Certified correlations of a spin-(½, ½, 1, ½) Heisenberg strip with four sites, one square and four hexagons per cell

Each cell n ∈ ℤ has spins aₙ, bₙ, cₙ and dₙ of lengths ½, ½, 1 and ½ (ħ = 1), and

H = Σₙ [aₙ·bₙ + aₙ·cₙ + cₙ·bₙ₊₁ + bₙ·dₙ + dₙ·aₙ₊₁ + cₙ·cₙ₊₁].

Bound the mean of O = cₙ·cₙ₊₁, averaged over n, in every ground state, and then other correlations.

Bounds, including those on probabilities, are rounded outwards (lower ones down, upper ones up). Widths and probabilities come from the printed bounds.

The spectrum of O runs from −2 to 1. A matrix-product state of bond dimension χ = 48 has energy at most U = −3.5973 per cell. A ground state of H is a trial state for H + tΣₙO, so if that operator's energy is at least L(t), then t⟨O⟩ ≥ L(t) − U.

For t = −1, that operator is the sum of the translates of

K = a₂·b₂ + a₂·c₂ + c₁·b₂ + b₂·d₂ + d₁·a₂.

The lowest sectors of K begin at −(3 + 2√15)/4 ≈ −2.6865 for total spin 0, −2.632 for 1 and −2.506 for 2. So ⟨O⟩ ≤ (−2.687 + 3.5973)/(−1) ≤ −0.910.

Averaged over translations, any state's density matrix on the consecutive sites c₁, d₁, a₂, b₂, c₂, d₂, a₃, b₃, c₃ (written c₁…c₃) has equal marginals on its first and last five spins. Minimizing the energy over all such matrices, at round values of t picked with hindsight from the optimization below, gives:

t | L(t) | ⟨O⟩
−2 | −3.079 | ≤ −0.259
−1 | −2.602 | ≤ −0.995
−0.5 | −3.138 | ≤ −0.918
2 | −6.502 | ≥ −1.453
5 | −10.824 | ≥ −1.446
10 | −18.182 | ≥ −1.459

With t optimized for each side, and shown rounded, the interval closes as follows. A longer cluster gave a lower L(0) and is left out. Each row rests on separate certificates, which are not printed. At infinite t, H drops out, which leaves a bound on O alone, such as an end of its spectrum. Widths are fractions of the operator's spectral range.

best cluster tried of each length, by L(0) | L(0) | best t (lower, upper) | ⟨O⟩ | width | time
c₁…d₂ | −4.306 | ∞, −1.0795 | −2 to −0.948 | 35% | 0.1 s
b₁…d₂ | −4.132 | 9.7, −1.086 | −1.991 to −0.949 | 35% | 0.2 s
a₁…d₂ | −4.125 | 9.7, −1.09 | −1.991 to −0.949 | 35% | 0.4 s
c₁…c₃ | −3.761 | 3.53, −0.886 | −1.443 to −1.000 | 15% | 0.9 s

Without any U, c₁…c₃ allows −1.501 to 1; with U = −2.74999 (χ = 1), −1.501 to −0.214; with U = −3.244 (χ = 2), −1.492 to −0.660; with U = −3.513 (χ = 4), −1.462 to −0.911; with U = −3.574 (χ = 8), −1.449 to −0.974.

The same method bounds other means. The last two columns, from the density matrix that gives L(0) and from the trial state, are uncertified.

operator | spectral range | proved on c₁…c₃ | width | at L(0) | trial state
aₙ·bₙ | 1 | −0.524 to −0.107 | 42% | −0.325 | −0.331
aₙ·cₙ | 1.5 | −0.881 to −0.333 | 37% | −0.646 | −0.626
bₙ·dₙ | 1 | −0.629 to −0.170 | 46% | −0.427 | −0.411
cₙ·cₙ₊₁ | 3 | −1.443 to −1.000 | 15% | −1.291 | −1.193
bₙ·cₙ | 1.5 | 0.262 to 0.5 | 16% | 0.448 | 0.435
cₙ·dₙ | 1.5 | −0.722 to −0.135 | 39% | −0.449 | −0.433
dₙ·bₙ₊₁ | 1 | 0.0003 to 0.25 | 25% | 0.208 | 0.204
dₙ·cₙ₊₁ | 1.5 | 0.154 to 0.5 | 23% | 0.438 | 0.404
aₙ·aₙ₊₁ | 1 | −0.457 to 0.039 | 50% | −0.209 | −0.190

These averages over n have consequences. The spins aₙ and cₙ add up to ½ with mean probability 55.5 to 92.1%. The sign of ⟨aₙ·aₙ₊₁⟩ stays open.